Three-photon Rabi model with a Kerr term: can a converged truncation be trusted?

A doublet (σz = ±1, σ₊ = σ₋† = |↑⟩⟨↓|) couples to an untruncated oscillator a. In units of a's quantum,
H = a†a + 2.5σz + 0.002a†²a² + 0.04(a³ + a†³)(σ₊ + σ₋).
Among the states that H connects to |1,↓⟩ (one quantum), the lowest level seems to settle when a few are kept. Is that plateau the sector's ground energy?

Bounds are rounded outwards (lower ones down, upper ones up). Gaps and percentages come from the printed numbers, and the percentage for the plateau is rounded up.

a³σ₊ annihilates |1,↓⟩, and a†³σ₊ and a†³σ₋ alternately generate |1,↓⟩, |4,↑⟩, |7,↓⟩, |10,↑⟩, |13,↓⟩, …. In this chain d(n) = ⟨n|H|n⟩ and β(n) = ⟨n−1|H|n⟩², counting sites from 0.
|6j+1,↓⟩: d(2j) = (6j+1) − 2.5 + 0.002(6j+1)(6j) = 0.072j² + 6.012j − 1.5, β(2j) = 0.0016(6j+1)(6j)(6j−1).
|6j+4,↑⟩: d(2j+1) = (6j+4) + 2.5 + 0.002(6j+4)(6j+3) = 0.072j² + 6.084j + 6.524, β(2j+1) = 0.0016(6j+4)(6j+3)(6j+2).
Thus d = −1.5, 6.524, 4.584, 12.68, 10.812, 18.98, 17.184, 25.424, … and β = 0, 0.0384, 0.336, 1.152, 2.7456, 5.376, 9.3024, 14.784, ….

Cut after sites 1, 2, 3, 4, 6 and 8, the chain gives the upper bounds −1.50478279, −1.50481587, −1.50481632, −1.50481633, −1.50481633 and −1.50481633.

Further along, a flat wave of alternating sign has about this energy:
n | (d(n) + d(n+1))/2 | β(n+1) | β(n+2) | mean d minus both √β
2 | 8.632 | 1.152 | 2.7456 | 5.90
4 | 14.896 | 5.376 | 9.3024 | 9.53
10 | 34.552 | 57.4464 | 74.592 | 18.3
20 | 70.192 | 399.9744 | 459.888 | 28.7
40 | 152.272 | 2977.1904 | 3200.4 | 41.1
100 | 484.912 | 44508.5184 | 45843.696 | 59.8
200 | 1327.312 | 350808.9984 | 356071.056 | 138
400 | 4092.112 | 2785585.9584 | 2806477.776 | 748

For any weight q > 0, a link can lower the energy by at most qψ(n)² + (β/q)ψ(n−1)², by a completed square. So H ≥ diag R, with R(n) = d(n) − q(n) − β(n+1)/q(n+1) and q(0) = 0. The weights q(2j) = 0.002(6j+1)(6j) and q(2j+1) = 0.002(6j+4)(6j+3) give
R(2j) = 0.072j² + 6.012j − 1.5 − 0.002(6j+1)(6j) − 0.8(6j+2) = 1.2j − 3.1,
R(2j+1) = 0.072j² + 6.084j + 6.524 − 0.002(6j+4)(6j+3) − 0.8(6j+5) = 1.2j + 2.5.
So the lowest energy is E ≥ R(0) = −3.1.

Now keep up to 6 sites exact. Beyond site 5, R(n) ≥ R(6) = 0.5 ≥ x = −1.50483, so there the pivots of H − x, eliminated inwards by p(n) = d(n) − x − β(n+1)/p(n+1), are at least q(n). From q(6) = 0.684, rounding down:
p(5): 20.48483 − 9.3024/0.684 → 6.88483
p(4): 12.31683 − 5.376/6.88483 → 11.53598
p(3): 14.18483 − 2.7456/11.53598 → 13.94682
p(2): 6.08883 − 1.152/13.94682 → 6.00623
p(1): 8.02883 − 0.336/6.00623 → 7.97288
p(0): 0.00483 − 0.0384/7.97288 → 0.00001
All are positive, so E ≥ −1.50483. Each row below is a separate certificate, whose pivots keep more digits than the worked ones. With S = d(0) − E ≈ 0.00482:
last site kept | lower (pivots) | upper (chain cut there) | gap/S | time
1 | −1.90 (tail) | −1.50 | 83 | 7 ms
2 | −1.86 | −1.50 | 75 | 5 ms
3 | −1.50481709 | −1.50481632 | 1.6e-4 | 4 ms
4 | −1.504816419 | −1.504816330 | 1.8e-5 | 5 ms
5 | −1.5048163308 | −1.5048163304 | 8.3e-8 | 5 ms
(tail): set by the least R further out.

So the plateau is the lowest level, to within 0.00002% of S. The last trial state peaks on site 0, |1,↓⟩, with ⟨a†a⟩ ≈ 1.00 and ⟨σz⟩ ≈ −0.999 (uncertified). The first bound is short by 33095% of S.